A ring of 20 squares around 1/6 of a flux quantum

· A B C · ·
· D E F G ·
H I J ○ K L
M N O P Q R
· · S T · ·

A flux f = 1/6 threads the hole ○, and the lettered unit squares are field-free, with Neumann walls. Bound the lowest eigenvalue λ₁ of the continuum magnetic Laplacian.

Bounds, including those on the difference between two levels, are rounded outwards (lower ones down, upper ones up). Gaps and that difference come from the printed bounds.

For an upper bound, let ψ have constant modulus, and let its phase change only across the strips from the hole to the outside: CF, KL and PT of length 2; HIJ of length 3. They add like resistors, to Σ1/length = 11/6, so λ₁ ≤ (π/3)²/(20×11/6) ≤ 0.0300.

From below, split ψ into its means on the squares and a remainder, which costs at least π². That gives 1/λ₁ ≤ 1/a + 1/π², where a is the lowest level of the squares' graph Laplacian, with the phase π/3 on OP and ST. Less 0.00837, that matrix has these Gaussian pivots:

square | neighbours | diagonal | pivot
A | B D | 1.99163 | 1.992
B | A C E | 2.99163 | 2.490
C | B F | 1.99163 | 1.590
D | A E I | 2.99163 | 2.363
E | B D F J | 3.99163 | 2.824
F | C E G | 2.99163 | 1.739
G | F K | 1.99163 | 1.417
H | I M | 1.99163 | 1.992
I | D H J N | 3.99163 | 2.893
J | E I O | 2.99163 | 1.875
K | G L Q | 2.99163 | 2.249
L | K R | 1.99163 | 1.547
M | H N | 1.99163 | 1.374
N | I M O | 2.99163 | 1.430
O | J N P S | 3.99163 | 2.146
P | O Q T | 2.99163 | 2.526
Q | K P R | 2.99163 | 1.975
R | L Q | 1.99163 | 0.479
S | O T | 1.99163 | 1.333
T | P S | 1.99163 | 3.1×10⁻⁵

All 20 are positive, so a > 0.00837 and λ₁ ≥ 0.00836. On Crouzeix–Raviart triangles of diameter h:

h | edges | Liu's bound | linear Ritz | gap/Ritz | time
1 | 133 | 0.0093 | 0.0128 | 27% | 20 ms
1/2 | 506 | 0.0102 | 0.0117 | 13% | 40 ms
1/4 | 1972 | 0.01067 | 0.01123 | 5.0% | 70 ms
1/8 | 7784 | 0.01083 | 0.01106 | 2.1% | 0.3 s

Given Liu's bound on a higher level, Lehmann–Goerisch with quartic elements encloses two.

f | graph bound | given | λ₁ | λ₂ | strips' bound
1/16 | 0.00118 | λ₃ ≥ 0.413 | 0.001557 to 0.001558 | 0.2863 to 0.2864 | 3π²/7040 ≤ 0.00421
1/8 | 0.00473 | λ₃ ≥ 0.432 | 0.006194 to 0.006195 | 0.2663 to 0.2664 | 3π²/1760 ≤ 0.0169
1/6 | 0.00836 | λ₃ ≥ 0.448 | 0.01094 to 0.01095 | 0.2498 to 0.2500 | π²/330 ≤ 0.0300
1/4 | 0.0183 | λ₃ ≥ 0.481 | 0.02412 to 0.02413 | 0.2146 to 0.2148 | 3π²/440 ≤ 0.0673
3/8 | 0.0383 | λ₃ ≥ 0.524 | 0.05080 to 0.05081 | 0.1645 to 0.1646 | 27π²/1760 ≤ 0.152
7/16 | 0.0478 | λ₃ ≥ 0.538 | 0.06388 to 0.06390 | 0.1453 to 0.1454 | 147π²/7040 ≤ 0.207
1/2 | 0.0521 | λ₃ ≥ 0.543 | 0.07006 to 0.07007 | 0.1371 to 0.1372 | 3π²/110 ≤ 0.270

At f = 1/2 they avoid crossing by 0.0670 to 0.0672, and the lower quartic state has these probabilities, in percent and uncertified:

  · 7.6 6.4 4.8   ·   ·
  · 7.8 6.3 3.5 1.0   ·
9.3 8.2 6.7   ○ 0.1 0.1
9.4 8.1 6.1 3.4 0.9 0.3
  ·   · 5.6 4.4   ·   ·